Second-order bounds on the quadrupole moment Θ_zz of AlSi⁺

AlSi⁺ has a bond of 3.13 Å, with z pointing from Al to Si. Ĥ is the Coulomb Hamiltonian of 6 electrons (20 more are frozen) in 8 orbitals: 7σ² 8σ² 9σ² of Hartree–Fock (RHF) in cc-pVTZ, and the 5 virtual combinations closest to the STO-3G space. Its rounded integrals define a finite-basis problem, not the continuum one. Energies are in Eh, with totals counted from E(RHF) = −530.513 Eh. The Fock levels are 7σ −0.770 (94% on Si), 8σ −0.595 (82% on Al), 9σ −0.442 (68% on Si), 3π −0.090 (99% on Si), 4π 0.051 (99% on Al) and 10σ 0.075 (80% on Al). Percentages are uncertified weights of orbitals on atoms and, below, of vectors in excitations i → a of the RHF determinant (only the largest are listed).

ψ is the lowest of 328 ¹A₁ states (in C₂v), and A is the quadrupole moment Θ_zz, ½Σq(3z² − r²) over all charges q, about the centre of nuclear charge (in ea₀²). Operators are projected on these states. Enclose ⟨A⟩ in ψ with a width quadratic in the error of the trial states φ: the normalized Møller–Plesset wavefunctions through a given order. A sharp floor under the second level may be used. Bounds are rounded outwards. Widths are taken from the printed bounds; other table entries, intermediate steps and diagnostics use unrounded values.

As exceptions, shares of the width and ratios quoted in the text come from the printed numbers. The bound s on the sine of φ's angle to ψ is rounded up.

The one-electron matrix of A has the rounded eigenvalues −18.56, −16.71, −8.38 (×2), −7.12 (×2), −3.32, −1.06, and the nuclei and frozen electrons add 60.69. Filling the unrounded ones from either end with 3 pairs gives A₋ = −26.6 ≤ A ≤ A₊ = 37.7. The second ¹A₁ level (74% 9σ² → 3π²), rounded down, is β = 0.148. A verified Cholesky factorization of Ĥ − β plus a rank-one term proves that only ψ lies below it (this step needs the whole matrix, and is not timed below). Let E and a be the means in φ, r = (Ĥ − E)φ, σ = ‖r‖ and f = (A − a)φ. By Temple and Eckart, the sine of φ's angle to ψ is at most s = σ/√(σ² + (β − E)²).

For x ⊥ φ, subtracting [Ĥ, |x⟩⟨φ| − |φ⟩⟨x|] from A leaves ⟨A⟩ unchanged since ψ is an eigenstate (the hypervirial theorem). In φ, the mean becomes a′ = a − 2⟨r, x⟩ and the spread ρ = ‖f − Kx‖, where K is Ĥ − E projected off φ. Splitting ψ along and across φ then puts ⟨A⟩ between a′ ∓ 2sρ + s²(A∓ − a′ ∓ 2σ‖x‖), and solving Kx ≈ f removes the term linear in s.

Order 4 has E = −0.0536 and σ = 0.008735, so s = 0.008735/√(0.008735² + 0.2016²) ≈ 0.0433. It has a = 2.078, ‖f‖ = 10.13 and ⟨r, f⟩ = −0.0126. On f, K has mean 0.48526 and root mean square 0.49394, so the best multiple is x = (0.48526/0.49394²) f = 1.99 f, with ρ = 10.13×√(1 − (0.48526/0.49394)²) ≈ 1.89. With x minimizing ρ among m vectors f, Kf, …:
m | ms | ρ | ‖x‖ | a′ | 2sρ | lower | upper
0 | – | 10.1 | 0 | 2.078 | 0.877 | 1.1 | 3.1
1 | 0.3 | 1.89 | 20.1 | 2.128 | 0.164 | 1.90 | 2.36
2 | 1 | 0.806 | 21.4 | 2.130 | 0.0698 | 2.00 | 2.27
4 | 2 | 0.231 | 21.8 | 2.128 | 0.0200 | 2.05 | 2.22
8 | 3 | 0.0368 | 21.9 | 2.129 | 0.00319 | 2.07 | 2.20
16 | 4 | 0.000823 | 21.9 | 2.129 | 7.12×10⁻⁵ | 2.07 | 2.20

At m = 8 the bounds are 2.129 − 0.00319 − 0.00187×(28.73 + 0.38) and 2.129 + 0.00319 + 0.00187×(35.57 + 0.38). The two terms in ρ are then 4.9% of the width, against 88% at m = 0. The last x is 73% 8σ → 10σ and 14% 9σ → 10σ, and its largest contributions to a′ − a are 0.010 (8σ → 10σ), 0.0062 (7σ² 8σ → 3π² 10σ) and 0.0043 (7σ 8σ → 3π²).

Diagonalization gives 2.1305, from which these errors are counted. Each row uses the first m within 15% of its best width (before clipping to A's range), and the last column divides its width by 0.775, the distance from RHF's 1.356 to the uncertified true 2.131 (A₋ or A₊ marks a bound no better than that):
φ | dimension | σ | s | error of a | of the last a′ | width at m = 0 | m used | lower | upper | relative width
RHF | 1 | 0.203 | 0.809 | −0.77 | −0.40 | 64 | 2 | −26 | 34 | 77
order 1 | 52 | 0.0830 | 0.396 | −0.62 | −0.085 | 27 | 2 | −4 | 9 | 17
order 2 | 253 | 0.0380 | 0.187 | −0.32 | −0.021 | 9.9 | 4 | 0.9 | 3.5 | 3.4
order 3 | 328 | 0.0183 | 0.0904 | −0.14 | −0.0052 | 4.3 | 8 | 1.87 | 2.43 | 0.72
order 4 | 328 | 0.00874 | 0.0433 | −0.053 | −0.0013 | 2.0 | 8 | 2.07 | 2.20 | 0.17
order 6 | 328 | 0.00196 | 0.00970 | −0.0056 | −0.00011 | 0.41 | 16 | 2.1276 | 2.1338 | 0.0080

From order 1 to order 6, s falls 41-fold, the plain width 66-fold and the corrected one 2100-fold. The RHF value, 1.35584, is first excluded by order 3, and order 6 proves that correlation in this space raises ⟨A⟩ by 0.7717 to 0.7780 ea₀². ⟨A⟩ is positive, as order 2 is the first to prove. Of the uncertified shift, 0.775, changes of occupation (chiefly 7σ −0.054, 8σ −0.055, 9σ −0.031, 3π +0.070 and 4π +0.052) supply 0.192. The other 0.583 is off-diagonal, A_pq times the density matrix, with its largest terms from 8σ–10σ (2×6.97×0.0231 ≈ 0.32), 7σ–9σ (2×6.45×0.0130 ≈ 0.17) and 7σ–8σ (2×3.08×0.0118 ≈ 0.073).

Changing Al–Si from 3.13 Å, with new orbitals, order 6 gives:
Al–Si | RHF | range | s | m | ρ | a′ | lower | upper
2.70 Å | −2.85 | [−24.9, 30.3] | 0.013 | 16 | 0.00092 | −2.0094 | −2.0133 | −2.0040
3.70 Å | 7.34 | [−28.9, 48.1] | 0.0091 | 16 | 0.00062 | 7.9951 | 7.9920 | 7.9984
4.20 Å | 12.4 | [−30.9, 57.3] | 0.0097 | 16 | 0.00081 | 12.9525 | 12.9483 | 12.9567
5.00 Å | 20.15 | [−34, 73] | 0.012 | 8 | 0.036 | 20.565 | 20.557 | 20.574

So ⟨A⟩ rises at each step from 2.70 Å to 5.00 Å, and it has opposite signs at 2.70 Å and 3.13 Å.